Consistent marginals for the spin-(½, 1) Heisenberg asymmetric sawtooth chain with a field along x

Each cell n ∈ ℤ has spins aₙ and bₙ of lengths ½ and 1 (ħ = 1), and

H = Σₙ [−aₙ·bₙ + 1.5 bₙ·aₙ₊₁ + 0.5 aₙ·aₙ₊₁ − 0.5 (aˣₙ + bˣₙ)].

Bound the ground-state energy per cell, e, by requiring a cluster's density matrix to look translation invariant.

Gaps and percentages come from the printed, rounded numbers, unless stated otherwise.

On the consecutive sites b₁, a₂, b₂, a₃, b₃ (written b₁…b₃), sharing each term equally among its copies gives

K = −(1/2) (a₂·b₂ + a₃·b₃) + (3/4) (b₁·a₂ + b₂·a₃) + (1/2) a₂·a₃ − (1/4) (aˣ₂ + aˣ₃) − (1/6) (bˣ₁ + bˣ₂ + bˣ₃),

whose translates add up to H. The lowest of the 108 levels of K is −2.0974. So e ≥ −2.098 (bounds are verified and rounded outwards). Averaged over translations, the true state has the same reduced density matrix (marginal) on b₁a₂b₂ and b₂a₃b₃, and minimizing ⟨K⟩ under that condition raises the bound to −1.968. To see what matters, each row below requires one more operator to have the same mean on all its copies in the cluster. Each was picked for its gain and simplicity, from up to 13 tried at that step.

operator | copies' means in the previous optimal density matrix | e ≥ | part of the full gain so far | lost if only this row is dropped (from unrounded values)
bˣₙ | 0.52, −0.45, 0.86 | −2.006 | 71% | 5%
bˣₙ(bˣₙ₊₁)² | 0.18, −0.01 | −1.992 | 82% | 10%
aˣₙ(bˣₙ)² | 0.026, −0.020 | −1.989 | 84% | 6%
bₙ·aₙ₊₁ | −0.908, −0.870 | −1.985 | 87% | 6%
aₙ·bₙ | 0.403, 0.371 | −1.982 | 89% | 3%
(bˣₙ)² | 0.571, 0.578, 0.633 | −1.980 | 91% | 2%
bˣₙaˣₙ₊₁bˣₙ₊₁ | −0.063, −0.079 | −1.979 | 92% | 0.7%

The multipliers of these conditions add terms that cancel between translates. Rounded, they give the certificate

K′ = −0.26 a₂·b₂ − 0.74 a₃·b₃ + 0.4 b₁·a₂ + 1.1 b₂·a₃ + 0.5 a₂·a₃ − 0.25 aˣ₂ − 0.25 aˣ₃ − 0.24 bˣ₁ − 0.12 bˣ₂ − 0.14 bˣ₃ + 0.28 bˣ₁(bˣ₂)² − 0.28 bˣ₂(bˣ₃)² + 0.28 aˣ₂(bˣ₂)² − 0.28 aˣ₃(bˣ₃)² + 0.02 (bˣ₁)² − 0.1 (bˣ₂)² + 0.08 (bˣ₃)² + 0.12 bˣ₁aˣ₂bˣ₂ − 0.12 bˣ₂aˣ₃bˣ₃.

The lowest of the 108 levels of K′ is −1.9848. So e ≥ −1.985. The last row's −1.979 uses the multipliers before rounding, and the full −1.968 uses all the conditions, in separate certificates.

Matrix-product states of bond dimension χ give e ≤ −1.879 (χ = 2), −1.933 (χ = 4), −1.937 (χ = 8) and −1.938 (χ = 16 to 32). The best product state found has −1.479, so the correlation energy is about 0.459. The table's three lower bounds impose no condition, equal means for the terms of H, and equal marginals. The gap from the third to −1.938 is given relative to the correlation energy.

best cluster tried of each length | states | no condition | terms of H | marginals | gap | time
a₁b₁a₂ | 12 | −2.469 | −2.116 | −2.116 | 39% | 0.01 s
b₁…a₃ | 36 | −2.055 | −2.027 | −2.027 | 19% | 0.02 s
b₁…b₃ | 108 | −2.098 | −2.002 | −1.968 | 6.5% | 0.1 s
a₁…b₃ | 216 | −2.180 | −1.981 | −1.962 | 5.2% | 0.9 s

Hence −1.962 ≤ e ≤ −1.938. The lower bound comes from the marginals on a₁…b₃, by a separate certificate that is not printed. On a₁…b₃, operators outside H close 44% of the gap left at −1.981.

uncertified mean (a selection) | optimum on 5 spins | on 6 | trial state
aₙ·bₙ | 0.395 | 0.387 | 0.358
bₙ·aₙ₊₁ | −0.896 | −0.900 | −0.889
aₙ·aₙ₊₁ | −0.222 | −0.211 | −0.198
aˣₙ | −0.001 | −0.002 | −0.003
bˣₙ | 0.235 | 0.239 | 0.299
bˣₙ(bˣₙ₊₁)² | 0.110 | 0.119 | 0.146
aˣₙ(bˣₙ)² | 0.016 | 0.010 | 0.014
(bˣₙ)² | 0.590 | 0.588 | 0.590

The optimum has entropy 1.45 bits on b₁…b₃ but 1.89 on b₁a₂b₂, a drop that no translation-invariant state can have. On a₁…b₃ the drop is 0.87 bits.

With coefficient g on O = aˣₙ + bˣₙ, equal marginals within b₁…b₃ and freshly optimized trial states with χ ≤ 16 give:

g | e ≥ | e ≤ | product state | gap | ⟨O⟩ at the optimum | in the trial state
−0.25 | −1.926 | −1.888 | −1.401 | 7.8% | 0.089 | 0.111
−0.5 | −1.968 | −1.938 | −1.479 | 6.5% | 0.234 | 0.296
−0.75 | −2.074 | −2.042 | −1.602 | 7.3% | 0.499 | 0.500
−1 | −2.199 | −2.167 | −1.766 | 8.0% | 0.500 | 0.500
−1.5 | −2.487 | −2.443 | −2.194 | 18% | 0.764 | 0.701